Moment bounds for a ligand-bridged chain of three spin-1 ions, with an extra electron

The cluster has eight orbitals and 11 electrons, with model parameters in eV:
- ions A, B and C: orbitals d₁ and d₂ at ε = −10; U = 8, J = 1
- ligands L and M: orbital p at ε = 0; no interaction
Each atom has Σ εᵢnᵢ + U Σ nᵢ↑nᵢ↓, plus Kanamori's (U − 5J/2)nᵢnⱼ − 2J Sᵢ·Sⱼ + J(c†ᵢ↑c†ᵢ↓cⱼ↓cⱼ↑ + h.c.) for each pair of its orbitals. The hopping −t Σσ (c†ᵢσ cⱼσ + h.c.) has t = 0.6 for A(d₁)–L(p), B(d₁)–L(p), B(d₁)–M(p) and C(d₁)–M(p).

E(S) is this finite model's lowest energy with total spin S, measured from −41 eV, the rounded minimum without hopping. Do high-degree operators on single atoms or bilinears between atoms give the better lower bound?

Bounds are rounded outwards (lower ones down, upper ones up). Gaps and percentages come from the printed numbers.

Writing n(s) for n electrons with spin s, the interacting atoms have these lowest energies at and near their fillings:
- A, B and C: 1(1/2) at −10; 2(0) at −13; 2(1) at −15; 3(1/2) at −11; 4(0) at −2

Without hopping, a lowest state has 2(1) on A, 2(0) on L, 2(1) on B, 2(0) on M and 3(1/2) on C, at −15 − 15 − 11. With it, numerical eigenvectors give E(1/2) ≤ −0.3323, E(3/2) ≤ −0.3376 and E(5/2) ≤ −0.3419. For certified lower bounds we minimize ⟨H⟩ over symmetric moments that make ⟨X†Y⟩ positive semidefinite for X and Y in one list for the whole cluster, in a state annihilated by Σnᵢ − 11, by the total Sᶻ − S and S⁺, and by operators that lead to an impossible sector. The list always has 1, c, c† and the bilinears within each atom.

One route adds the bilinears between atoms, which gives the D, Q and G conditions. The other makes each interacting atom's density matrix positive, and adds the spin-½ parts of its cubic operators c†cc and quintic ones c†c†ccc, with adjoints, in which just one orbital, a hopping one, appears an odd number of times. For example, with A's orbitals numbered in order, the commutator of c₁↑ with that atom's energy is −10c₁↑ + 8n₁↓c₁↑ + 5n₂↑c₁↑ + 6n₂↓c₁↑ − S⁻₂c₁↓ + c†₁↓c₂↓c₂↑. Spin dressing adds Sᶻc↑ + S⁻c↓, with an ion's spin and another atom's hopping electron.

constraints | moments for each S | seconds | E(1/2) ≥ | E(3/2) ≥ | E(5/2) ≥ | gap/|E(3/2)|
atomic density matrices | 130, 130, 130 | 0.3 | −0.599 | −0.587 | −0.3420 | 74%
those + cubic | 230, 230, 230 | 1.1 | −0.4032 | −0.3938 | −0.3420 | 17%
those + cubic + quintic | 426, 426, 426 | 2.4 | −0.3925 | −0.3857 | −0.3420 | 14%
DQG | 438, 438, 438 | 2.1 | −1.882 | −1.878 | −0.3420 | 456%
DQG + atomic density matrices | 448, 448, 448 | 4.7 | −0.4023 | −0.3643 | −0.3420 | 7.9%
both routes | 696, 696, 696 | 8.7 | −0.3757 | −0.3507 | −0.3420 | 3.9%
both + spin dressing | 975, 975, 975 | 22 | −0.3526 | −0.3467 | −0.3420 | 2.7%

For the quartet, which hopping takes down to −0.338 eV, DQG leaves 32 times the gap that the atomic route does. The trial states put the quartet 4.3 meV above the sextet, but the best bracket on E(3/2) is 9.1 meV wide, so the table doesn't prove that order. These are some uncertified optimal moments for S = 3/2, each rounded on its own, where a hop is Σσ (c†c + h.c.).

mean of | first row | with cubic | DQG | last row | trial state, symmetrized
electrons in A(d₁) | 1.067 | 1.238 | 1.176 | 1.251 | 1.361
electrons in A(d₂) | 1.240 | 1.121 | 1.171 | 1.124 | 1.000
electrons in L(p) | 1.933 | 1.953 | 1.982 | 1.960 | 1.961
electrons in B(d₁) | 1.000 | 1.285 | 1.178 | 1.257 | 1.356
electrons in B(d₂) | 1.520 | 1.092 | 1.163 | 1.073 | 1.000
spin squared on A | 1.617 | 1.551 | 1.511 | 1.531 | 1.549
spin squared on B | 1.350 | 1.528 | 1.522 | 1.586 | 1.554
hop A(d₁)–L(p) | 0.460 | 0.330 | 0.176 | 0.283 | 0.272
hop L(p)–B(d₁) | 0.474 | 0.313 | 0.176 | 0.278 | 0.268
spin product of A and B | −0.352 | −0.293 | −0.147 | 0.006 | 0.117

Scaling every hopping changes the comparison as follows, leaving out S = 5/2 (within 1 meV throughout).

S | factor | E(S) ≤ | with cubic | gap | DQG | gap
1/2 | 0.25 | −0.0214 | −0.0257 | 20% | −1.680 | 7750%
1/2 | 0.5 | −0.0852 | −0.1022 | 20% | −1.720 | 1919%
1/2 | 2 | −1.2295 | −1.539 | 25% | −2.554 | 108%
1/2 | 4 | −4.4364 | −5.612 | 26% | −5.276 | 19%
3/2 | 0.25 | −0.0219 | −0.0251 | 15% | −1.680 | 7571%
3/2 | 0.5 | −0.0870 | −0.1000 | 15% | −1.720 | 1877%
3/2 | 2 | −1.2291 | −1.513 | 23% | −2.508 | 104%
3/2 | 4 | −4.5939 | −5.210 | 13% | −5.024 | 9.4%